Is Seidl's plan optimal for two electrons with a softened Coulomb repulsion?

On a continuous line, the unit cells from x = 0 to 8 have constant densities ρ = A 0.1, B 0.15, C 0.15, D 0.2, E 0.25, F 0.3, G 0.4, H 0.45. Pairs at distance d repel with w = 1/√(d² + 16). V is the least mean repulsion of any plan, a joint distribution of the 2 positions with density ρ.

Bounds on V are rounded outwards (lower ones down, upper ones up), and percentages come from the printed numbers. Numbers after “at least” are rounded down, and those after “within” up, as is the constant κ.

With ∫xρ = 10.1 and ∫x²ρ ≈ 60.27, the mean d² of a pair is at most 2(60.27 − 102.01/2) ≈ 18.5, which would need a fixed centre of mass. As w is falling and convex in d², V ≥ 0.170.

The running totals of ρ are 0.1, 0.25, 0.4, 0.6, 0.85, 1.15, 1.55, 2. Seidl's plan puts particles where they reach t and t + 1, for t uniform in (0, 1), moving linearly through
t | positions | repulsion, at the unrounded positions
0 | 0, 5.5 | 0.147
0.1 | 1, 5.83 | 0.159
0.15 | 1.33, 6 | 0.163
0.25 | 2, 6.25 | 0.171
0.4 | 3, 6.63 | 0.185
0.55 | 3.75, 7 | 0.194
0.6 | 4, 7.11 | 0.197
0.85 | 5, 7.67 | 0.208
1 | 5.5, 8 | 0.212
Integrating over t gives V ≤ 0.18718619. The plan would be optimal if w were convex in d, but w is concave below d ≈ 2.83. The tangent at d = 5.09 stays under w down to 0, and using it on that stretch makes w convex and gives V ≥ 0.18290172. The two differ because neighbours come within 2.50.

A plan on cell centres becomes a continuous one, with the same distances, when all particles slide together across their cells. This one gives V ≤ 0.18667:
probability | cells | d | repulsion, rounded
0.1 | AG | 6 | 0.13868
0.15 | BG | 5 | 0.15617
0.15 | CG | 4 | 0.17678
0.2 | DH | 4 | 0.17678
0.25 | EH | 3 | 0.20000
0.15 | FF | 0 | 0.25000

For a lower bound, take any plan and round each coordinate up or down at random, independently and without bias, to a mesh of spacing h. That adds a variance of h²/6 on average, so if w″ ≤ κ the repulsion rises by at most κh²/6 for each pair. Here w″ peaks at d² = 24, and κ = 0.00317 suffices. Whatever the plan, each cell's weight goes equally to its ends, giving node occupations m. So for any potential u on the nodes, the rounded plan costs at least the mesh bound, Σmu + min(repulsion − Σu), minimized over all their configurations. For h = 1, with an optimal u rounded:
x = 0, 1, 2, 3, 4, 5, 6, 7, 8: m = 0.05, 0.125, 0.15, 0.175, 0.225, 0.275, 0.35, 0.425, 0.225; u = 0, 0.0175, 0.03681, 0.05741, 0.08064, 0.10386, 0.0964, 0.07708, 0.05386
Rounded down, Σmu is 0.143078 and the minimum is 0.042273, with particles at 1 and 6.

Finer meshes, with upper bounds from sliding plans across cells of side h (the best of which stands for V in gap/V), give
h | nodes | mesh bound | κh²/6, rounded up | V ≥ | V ≤ | gap/V | time
1 | 9 | 0.18535 | 0.00053 | 0.18482 | 0.18667 | 0.99% | 0.01 s
1/2 | 17 | 0.18586 | 0.00014 | 0.18572 | 0.18620 | 0.26% | 0.01 s
1/4 | 33 | 0.185982 | 0.000034 | 0.185948 | 0.186065 | 0.063% | 0.01 s
1/8 | 65 | 0.1860110 | 0.0000083 | 0.1860027 | 0.1860327 | 0.016% | 0.03 s
1/16 | 129 | 0.1860184 | 0.0000021 | 0.1860163 | 0.1860246 | 0.0045% | 0.05 s
1/32 | 257 | 0.18602051 | 0.00000052 | 0.18601999 | 0.18602244 | 0.0013% | 0.1 s

In the finest mesh plan, particles come as close as 0.031, and the centre of mass has variance 0.86, against 1.3 in Seidl's. A particle's mean distance to its nearest neighbour, by its cell, is (uncertified)
cell | A | B | C | D | E | F | G | H
Seidl's plan | 5.17 | 4.56 | 3.94 | 3.37 | 2.89 | 3.81 | 3.88 | 2.82
mesh plan | 5.63 | 4.94 | 4.32 | 3.73 | 3.21 | 0.50 | 4.87 | 3.45

The best of these bounds are 0.18601999 ≤ V ≤ 0.18602244, so Seidl's plan is too high by at least 0.62%. Changing the range in w = 1/√(d² + s), and taking the better of the mesh h = 1/16 and the bounds from Seidl's plan:
s | V ≥ | V ≤ | Seidl's plan | which is
1 | 0.2812 | 0.2813 | 0.2813 | optimal, as the tangent at d = 1.28 leaves w unchanged at all its distances
6.25 | 0.233357 | 0.233364 | 0.233364 | within 0.0030%, but not proved optimal
42.25 | 0.13272 | 0.13273 | 0.13458 | too high by at least 1.3%
144 | 0.078950 | 0.078952 | 0.079733 | too high by at least 0.98%